The best order of 9 unequal parallel dipoles in a linear harmonic trap

9 classical particles move on the x axis: 7 of kind A (moment q = 1, trap energy 0.5x² + 0.1x) and 2 of kind B (moment q = 3, trap energy 1.5x² − 0.6x). A pair at distance r adds qq′/r³. Find the order in the ground state, and enclose its energy E₀.

Bounds, including the cost of other orders, are rounded outwards (lower ones down, upper ones up), and the closest rival's energy down and its slack up. Percentages come from the printed bounds.

In a fixed order each pair energy is convex in x′ − x, so it lies above its tangent at trial positions, a constant force 3qq′/r⁴. The particles then decouple. With G the net force on one from the others and the linear term, minimizing kx²/2 − Gx, where k = q, gives E ≥ E_trial − Σ (kx − G)²/(2k) for that whole order. Take AAAABBAAA at −3.934, −2.967, −2.114, −1.306, −0.287, 0.982, 2.022, 2.876, 3.839. For each later particle, a row gives the distance, the pair energy and the force on that particle.
A₁ | 0.967, 1.1059, 3.431 | 1.82, 0.1659, 0.2734 | 2.628, 0.0551, 0.0629 | 3.647, 0.0618, 0.0509 | 4.916, 0.0253, 0.0154 | 5.956, 0.0047, 0.0024 | 6.81, 0.0032, 0.0014 | 7.773, 0.0021, 0.0008
A₂ | 0.853, 1.6112, 5.6666 | 1.661, 0.2182, 0.3941 | 2.68, 0.1559, 0.1745 | 3.949, 0.0487, 0.037 | 4.989, 0.0081, 0.0048 | 5.843, 0.005, 0.0026 | 6.806, 0.0032, 0.0014
A₃ | 0.808, 1.8957, 7.0384 | 1.827, 0.4919, 0.8078 | 3.096, 0.1011, 0.098 | 4.136, 0.0141, 0.0103 | 4.99, 0.008, 0.0048 | 5.953, 0.0047, 0.0024
A₄ | 1.019, 2.8353, 8.3473 | 2.288, 0.2505, 0.3284 | 3.328, 0.0271, 0.0245 | 4.182, 0.0137, 0.0098 | 5.145, 0.0073, 0.0043
B₅ | 1.269, 4.4041, 10.4116 | 2.309, 0.2437, 0.3166 | 3.163, 0.0948, 0.0899 | 4.126, 0.0427, 0.0311
B₆ | 1.04, 2.667, 7.6932 | 1.894, 0.4416, 0.6994 | 2.857, 0.1286, 0.1351
A₇ | 0.854, 1.6056, 5.6401 | 1.817, 0.1667, 0.2752
A₈ | 0.963, 1.1198, 3.4883
particle | G | kx | slack
A₁ | −3.9382 | −3.934 | 8.8×10⁻⁶
A₂ | −2.95 | −2.967 | 0.00014
A₃ | −2.1217 | −2.114 | 3.0×10⁻⁵
A₄ | −1.3189 | −1.306 | 8.3×10⁻⁵
B₅ | −0.8687 | −0.861 | 9.9×10⁻⁶
B₆ | 2.9627 | 2.946 | 4.6×10⁻⁵
A₇ | 2.0365 | 2.022 | 0.00011
A₈ | 2.8597 | 2.876 | 0.00013
A₉ | 3.8386 | 3.839 | 8.0×10⁻⁸
The rows' pair energies sum to 1.424 + 2.0503 + 2.5155 + 3.1339 + 4.7853 + 3.2372 + 1.7723 + 1.1198, and the trap adds 29.7706. The minimum for AAAABBAAA is therefore in [49.8083, 49.8089].

trial for AAAABBAAA | lower | upper | gap/E₀
equal spacing 1 from −4.1, matched to the equilibrium | −71 | 53 | 249%
equilibrium rounded to 0.1 | 38 | 50 | 24%
equilibrium rounded to 0.01 | 49.54 | 49.82 | 0.56%
equilibrium rounded to 0.001 | 49.80831 | 49.80887 | 0.0011%

The closest rival, AAAAABBAA, taken at −4.057, −3.098, −2.255, −1.463, −0.691, 0.302, 1.588, 2.707, 3.688, has the unbalanced forces −8×10⁻⁵, 0.005, −0.005, −0.018, 0.03, −0.029, 0.011, 0.004, −0.0004, so it can't go below its energy less its slack, 49.912 − 0.001 = 49.911. Certifying all 36 orders at their equilibria, in interval arithmetic, took 0.1 s. The table has the lowest 14 and the highest two.
rank | order | spacings | E, at least
1 | AAAABBAAA | 0.97, 0.85, 0.81, 1.02, 1.27, 1.04, 0.85, 0.96 | 49.80885
2 | AAAAABBAA | 0.96, 0.84, 0.79, 0.77, 0.99, 1.29, 1.12, 0.98 | 49.912
3 | AAAABABAA | 0.96, 0.85, 0.80, 1.01, 0.99, 1.01, 1.11, 0.98 | 50.081
4 | AAABABAAA | 0.98, 0.87, 1.06, 0.99, 0.99, 1.03, 0.85, 0.96 | 50.546
5 | AAAAABABA | 0.96, 0.84, 0.79, 0.77, 0.98, 1.00, 1.03, 1.27 | 50.86
6 | AAABBAAAA | 0.98, 0.87, 1.07, 1.27, 0.99, 0.79, 0.84, 0.95 | 50.87
7 | AAABAABAA | 0.97, 0.86, 1.05, 0.97, 0.75, 0.99, 1.11, 0.97 | 51.22
8 | AAAAAABBA | 0.95, 0.84, 0.78, 0.76, 0.75, 0.98, 1.32, 1.28 | 51.23
9 | AAAABAABA | 0.96, 0.85, 0.80, 1.01, 0.97, 0.76, 1.02, 1.27 | 51.42
10 | AABABAAAA | 0.99, 1.14, 1.00, 0.99, 0.99, 0.79, 0.84, 0.95 | 52.23
11 | AABAABAAA | 0.99, 1.13, 0.98, 0.75, 0.97, 1.03, 0.85, 0.96 | 52.31
12 | AAABAAABA | 0.97, 0.86, 1.05, 0.96, 0.74, 0.75, 1.01, 1.26 | 52.69
13 | AAAAAABAB | 0.95, 0.83, 0.78, 0.75, 0.75, 0.97, 1.02, 1.08 | 52.99
14 | AAAAABAAB | 0.95, 0.84, 0.79, 0.76, 0.98, 0.98, 0.78, 1.06 | 52.99
35 | BBAAAAAAA | 1.35, 0.94, 0.72, 0.72, 0.73, 0.76, 0.82, 0.94 | 61.45
36 | BAAAAAAAB | 1.01, 0.74, 0.72, 0.71, 0.71, 0.72, 0.75, 1.03 | 63.47
The first equilibrium's energy is at most 49.80886. So 49.80885 ≤ E₀ ≤ 49.80886, and the ground state is AAAABBAAA. Any other order costs at least 0.10 more, about 0.20% of E₀.